Heat-bath dynamics of the paths of a 4-state Markov chain

A doubly infinite sequence of the letters a, b, c, d is a stationary Markov chain, whose transition matrix is [[2,2,0,2], [3,1,1,1], [3,1,1,1], [1,1,3,1]]/6. At rate 1 each site is redrawn given all the others. Bound the generator's gap Δ in equilibrium.

All bounds are rounded outwards (lower ones down, upper ones up). The percentage width comes from the printed bounds, as does the percentage after “at least”, which is rounded down.

Minus the generator is H = Σhᵢ, with projectors hᵢ = 1 − (conditional average over site i). In each context, with a dot for that site, the odds of a:b:c:d are
2:3:0:1 in a·a
2:1:0:1 in a·b a·d
0:1:0:3 in a·c
6:3:3:1 in b·a c·a
6:1:1:1 in b·b b·d c·b c·d
0:1:1:3 in b·c c·c
2:3:9:1 in d·a
2:1:3:1 in d·b d·d
0:1:3:3 in d·c
The moves connect all fillings of 2 or more sites, so only constants are invariant.

Path coupling gives Δ ≥ κ if a one-site difference between two copies always heals faster, by κ, than it spreads. The same update rule extends to forbidden configurations, so the copies may pass through those. The difference heals at rate 1, and spreads at the total variation by which it shifts a neighbour's law. When the site beyond is a, b, c, d, that is:
difference | left | right | worst total
a/b | 1/4, 28/117, 28/117, 8/35 | 14/39, 5/18, 1/5, 5/18 | 95/156
a/c | 7/12, 34/65, 34/65, 38/105 | 14/39, 5/18, 1/5, 5/18 | 49/52
a/d | 1/4, 28/117, 28/117, 8/35 | 3/5, 3/7, 3/7, 3/7 | 17/20
b/c | 1/2, 2/3, 2/3, 2/7 | 0, 0, 0, 0 | 2/3
b/d | 0, 0, 0, 0 | 24/65, 8/21, 8/35, 8/21 | 8/21
c/d | 1/2, 2/3, 2/3, 2/7 | 24/65, 8/21, 8/35, 8/21 | 22/21
So κ = 1 − 22/21 = −1/21, which fails.

H² is H plus anticommutators, and only nearby ones can be negative. They obey {hᵢ,hⱼ} ≥ −c(hᵢ + hⱼ), with c the largest canonical correlation below 1 between the two sites, given the rest. The leading cases, one for each nonzero value:
context | joint weights | c²
a··a | [[4,6,0,2], [6,3,3,1], [0,0,0,0], [2,3,9,1]] | 195x² − 68x + 3 = 0, x = (34 + √571)/195
a··b | [[4,2,0,2], [6,1,1,1], [0,0,0,0], [2,1,3,1]] | 84x² − 23x + 1 = 0, x = (23 + √193)/168
a··c | [[0,2,0,6], [0,1,1,3], [0,0,0,0], [0,1,3,3]] | 3/14
b··a | [[12,18,0,6], [6,3,3,1], [6,3,3,1], [2,3,9,1]] | 114075x² − 42422x + 1728 = 0, x = 0.325
b··b | [[12,6,0,6], [6,1,1,1], [6,1,1,1], [2,1,3,1]] | 36855x² − 10190x + 432 = 0, x = 0.224
b··c | [[0,6,0,18], [0,1,1,3], [0,1,1,3], [0,1,3,3]] | 0.245
d··a | [[4,6,0,2], [6,3,3,1], [18,9,9,3], [2,3,9,1]] | 47775x² − 10318x + 384 = 0, x = 0.168
d··b | [[4,2,0,2], [6,1,1,1], [18,3,3,3], [2,1,3,1]] | 5145x² − 910x + 32 = 0, x = (65 + √865)/735
d··c | [[0,2,0,6], [0,1,1,3], [0,3,3,9], [0,1,3,3]] | 6/49
So c ≤ 0.571: H² ≥ (1 − 2c)H has coefficient −0.142 and fails.

The transfer matrix on a, b, c, d is [[2,2,0,2], [3,1,1,1], [3,1,1,1], [1,1,3,1]]/6. From x(x − 1)(18x² + 3x + 1) = 0 its top eigenvalue is 1, with left vector (8, 5, 4, 5) and right (1, 1, 1, 1). So P(aa) = 4/33, P(ab) = 4/33, P(ad) = 4/33, P(ba) = 5/44, P(bb) = 5/132, P(bc) = 5/132, P(bd) = 5/132, P(ca) = 1/11, P(cb) = 1/33, P(cc) = 1/33, P(cd) = 1/33, P(da) = 5/132, P(db) = 5/132, P(dc) = 5/44, P(dd) = 5/132.

Upper bounds. A test function Σₓe^(ikx)uₓ gives Δ ≤ f/S, its Dirichlet form over its variance, per site. Below, [w] is 1 where the string w occurs and 0 elsewhere. For u = [dc] at k = 2π/3, f sums probability × rate × |change|² over one direction of each move that contributes: a(d→b)c 2/33 × 1/4 × 1; b(d→b)c 5/264 × 1/5 × 1; b(d→c)c 5/264 × 1/5 × 1; c(d→b)c 1/66 × 1/5 × 1; c(d→c)c 1/66 × 1/5 × 1; d(c→a)a 5/88 × 2/15 × 1; d(c→a)b 5/264 × 2/7 × 1; d(c→a)d 5/264 × 2/7 × 1; d(c→b)a 5/88 × 1/5 × 1; d(c→b)b 5/264 × 1/7 × 1; d(c→b)c 5/264 × 1/7 × 1; d(c→b)d 5/264 × 1/7 × 1; d(d→b)c 5/264 × 1/7 × 1; d(d→c)a 5/792 × 3/5 × 1; d(d→c)b 5/792 × 3/7 × 1; d(d→c)c 5/264 × 3/7 × 3; d(d→c)d 5/792 × 3/7 × 1. S is the Fourier sum of the covariances at all distances. The best few distinct bounds from each length of string, with k the best multiple of π/2 or π/3 for each u:
u | mean | covariance at distance 0, 1, … | k | S | f | Δ ≤
[d] | 5/22 | 85/484, −5/363, −65/8712 | 2π/3 | 1145/5698 | 0.1342 | 0.668
[a] − [c] | 2/11 | 62/121, 10/363, −4/121 | π/2 | 952/1639 | 0.388 | 0.668
[a] − [d] | 3/22 | 277/484, −9/484, −125/4356 | 2π/3 | 1798/2849 | 0.416 | 0.660
[c] − [d] | −1/22 | 197/484, −113/1452, −97/4356 | 2π/3 | 2985/5698 | 0.3034 | 0.580
[ca] | 1/11 | 10/121, −1/121, −1/121 | π/2 | 163/1639 | 10/117 | 0.860
[dc] | 5/44 | 195/1936, −25/1936, −5/1452 | 2π/3 | 195/1628 | 317/3080 | 0.860
Optimizing u on 2, 3, 4 sites (11, 41, 153 parameters, 0.09 s) gives Δ ≤ 0.407, 0.4035, 0.4032 at k = 29π/48.

Lower bounds. Let εₘ be the least nonzero level of m consecutive terms with the worst fixed boundary. Terms more than 1 apart commute, so their products are ≥ 0, and ‖h‖ ≤ 1. Squaring the block and adding its translates, as Knabe did, then gives Δ ≥ (mεₘ − 1)/(m − 1). Gosset and Mozgunov's weights j(m + 1 − j) on the terms give (25/21)(ε₄ − 1/5) at m = 4. A semidefinite program also finds a γ for which H² − γH splits into positive m-term pieces and positive distant products, so Δ ≥ γ.
m | largest matrix | εₘ ≥ | that boundary | Knabe | Gosset–Mozgunov | unknowns in the program | γ | seconds
2 | 15 | 0.4296 | b…a | none | none | 73 | 0.341 | 0.07
3 | 56 | 0.4284 | b…a | 0.1426 | 0.178 | 1303 | 0.3962 | 1
4 | 209 | 0.4146 | a…a | 0.219 | 0.255 | – | not run | 0.2

So 0.3962 ≤ Δ ≤ 0.4032, a width of 1.7% of the upper bound. The level ε₄ exceeds Δ by at least 2.8%.